The Hartree–Fock weight in VC, from energy moments

VC has a bond of 1.58 Å, with z pointing from V to C. Ĥ is the Coulomb Hamiltonian of 9 electrons (20 more are frozen) in 9 orbitals: 7σ² 8σ² 3π⁴ 1δ¹ of Hartree–Fock (ROHF) in def2-TZVP, and the lowest 4 of the 5 virtual combinations closest to the MINAO space. Its rounded integrals define a finite-basis problem, not the continuum one. Energies are in mEh, with totals counted from E(ROHF) = −980.467 Eh. The spin-averaged Fock levels are 7σ −634 (70% on C), 8σ −306 (67% on V), 3π −274 (64% on C), 1δ −65/248, 9σ 42 (83% on V) and 4π 295 (64% on V). Percentages are uncertified weights of orbitals on atoms and, below, of vectors in excitations i → a of the ROHF determinant (only the largest are listed).

ψ is the lowest of 2224 ²A₁ states (in C₂v), with energy E₀. Bound w = |⟨Φ|ψ⟩|², for the ROHF determinant Φ, from its Lanczos coefficients a_k (diagonal) and b_k, which encode its energy moments, and a sharp floor under the second level. Bounds are rounded outwards. Widths are taken from the printed bounds; other table entries, intermediate steps and diagnostics use unrounded values.

As exceptions, (V/D)², the share of the variance and the share of the slack come from the printed numbers.

The second ²A₁ level (79% 8σ → 9σ), rounded down, is β = −47. A verified Cholesky factorization of Ĥ − β plus a rank-one term proves that only ψ lies below it (this step needs the whole matrix, and is not timed below). So w is Φ's whole weight below −47. These are the heaviest excitations in ψ, each with the norm V and mean energy D of its part of ĤΦ, and the first-order weight (V/D)² (all uncertified):
excitation | coupling V | energy D | (V/D)² | weight in ψ
3π² → 4π² | 271 | 1027 | 0.070 | 0.070
3π → 4π | 22 | 162 | 0.018 | 0.017
8σ → 9σ | 5 | 94 | 0.0028 | 0.0073
8σ 3π → 9σ 4π | 62 | 634 | 0.0096 | 0.0060
8σ² → 1δ² | 19 | 358 | 0.0028 | 0.0050

Their V² make up 86% of the variance, b₁² = 302.10². As the mean a₁ = 0 lies above β = −47, two moments allow w = 0. Next, a₂ = 1112.49, so the Ritz values are 556.245 ∓ √(556.245² + 302.10²) = −76.74 and 1189.23. As E₀ is below the first, averaging (Ĥ − 1189.23)² in Φ gives w ≤ (302.10² + 1189.23²)/1265.97² ≈ 0.940 (Gauss). For the other side, the pivots of the Lanczos matrix minus β start from d₁ = 47, with d₂ = 1112.49 + 47 − 302.10²/47 = −782.3. Closing the chain with a* = β + b₂²/d₂ = −47 + 660.46²/(−782.3) = −604.6 makes β an eigenvalue, with the levels −841, −47 and 1395.9 (Gauss–Radau) and the lowest eigenvector (1, −2.7837, 7.7762). No spectrum with these moments has less weight below β (Chebyshev–Markov–Stieltjes), so w ≥ 1/(1 + 2.7837² + 7.7762²) ≈ 0.014.

Repeating this for 10 steps (57 ms to find a_k and b_k), the lowest levels also enclose E₀ (Lehmann, Ritz). The last column uses the uncertified w = 0.8703:
k | a_k | b_k | d_k | a* | E₀ ≥ | E₀ ≤ | w ≥ | w ≤ | width/(1 − w)
1 | 0 | 302 | 47 | 1895 | none | 0 | 0 | 1 | 7.7
2 | 1112 | 660 | −782 | −605 | −841.0 | −76.7 | 0.014 | 0.940 | 7.1
3 | 2193 | 926 | 2797 | 260 | −197.6 | −90.2 | 0.198 | 0.912 | 5.5
4 | 2341 | 1370 | 2082 | 855 | −130.2 | −93.1 | 0.436 | 0.903 | 3.6
5 | 2385 | 1300 | 1530 | 1058 | −113.4 | −94.8 | 0.584 | 0.895 | 2.4
6 | 2670 | 1234 | 1612 | 897 | −105.5 | −96.0 | 0.693 | 0.888 | 1.5
7 | 4064 | 2424 | 3167 | 1809 | −101.5 | −96.3 | 0.766 | 0.885 | 0.92
8 | 3168 | 998 | 1359 | 686 | −99.3 | −96.7 | 0.814 | 0.881 | 0.52
9 | 2559 | 1773 | 1872 | 1631 | −98.4 | −96.8 | 0.835 | 0.880 | 0.35
10 | 3502 | 1477 | 1871 | 1119 | −97.86 | −96.97 | 0.850 | 0.878 | 0.22

At k = 3, 94% of the slack is in the lower bound, whose spectrum puts 0.73 at −47. The true second level has 0.0055, and the heaviest excited levels have 0.0055 at −47 (79% 8σ → 9σ), 0.010 at 96 (83% 3π → 4π) and 0.0040 at 878 (9.2% 8σ 3π³ → 9σ 4π³), uncertified. Lowering β to −72 or −87 would leave w ≥ 0.031 or 0. Knowing E₀ = −97.24 would give Gordon's w ≤ 1/(1 + (97.24/302.10)²) ≈ 0.907, and then [0.538, 0.893] at k = 2, [0.769, 0.885] at k = 3 and [0.815, 0.880] at k = 4.

Varying V–C, with new orbitals each time:
V–C | b₁ | a₂ | b₂ | β | w ≥ (Cantelli) | w at k = 2 | w later | heaviest excitation
1.40 Å | 310 | 1238 | 614 | −27 | none | [0.066, 0.947] | [0.9043, 0.9079] at k = 12 | 5.5% 3π² → 4π²
1.58 Å | 302 | 1112 | 660 | −47 | none | [0.014, 0.940] | [0.8680, 0.8743] at k = 14 | 7.0% 3π² → 4π²
1.70 Å | 284 | 1060 | 719 | −73 | none | [0, 0.941] | [0.799, 0.812] at k = 20 | 7.1% 3π² → 4π²
1.90 Å | 243 | 1003 | 796 | −90 | none | [0, 0.951] | [0, 0.600] at k = 20 | 57% 8σ → 9σ

So w falls at each step from 1.40 Å to 1.90 Å.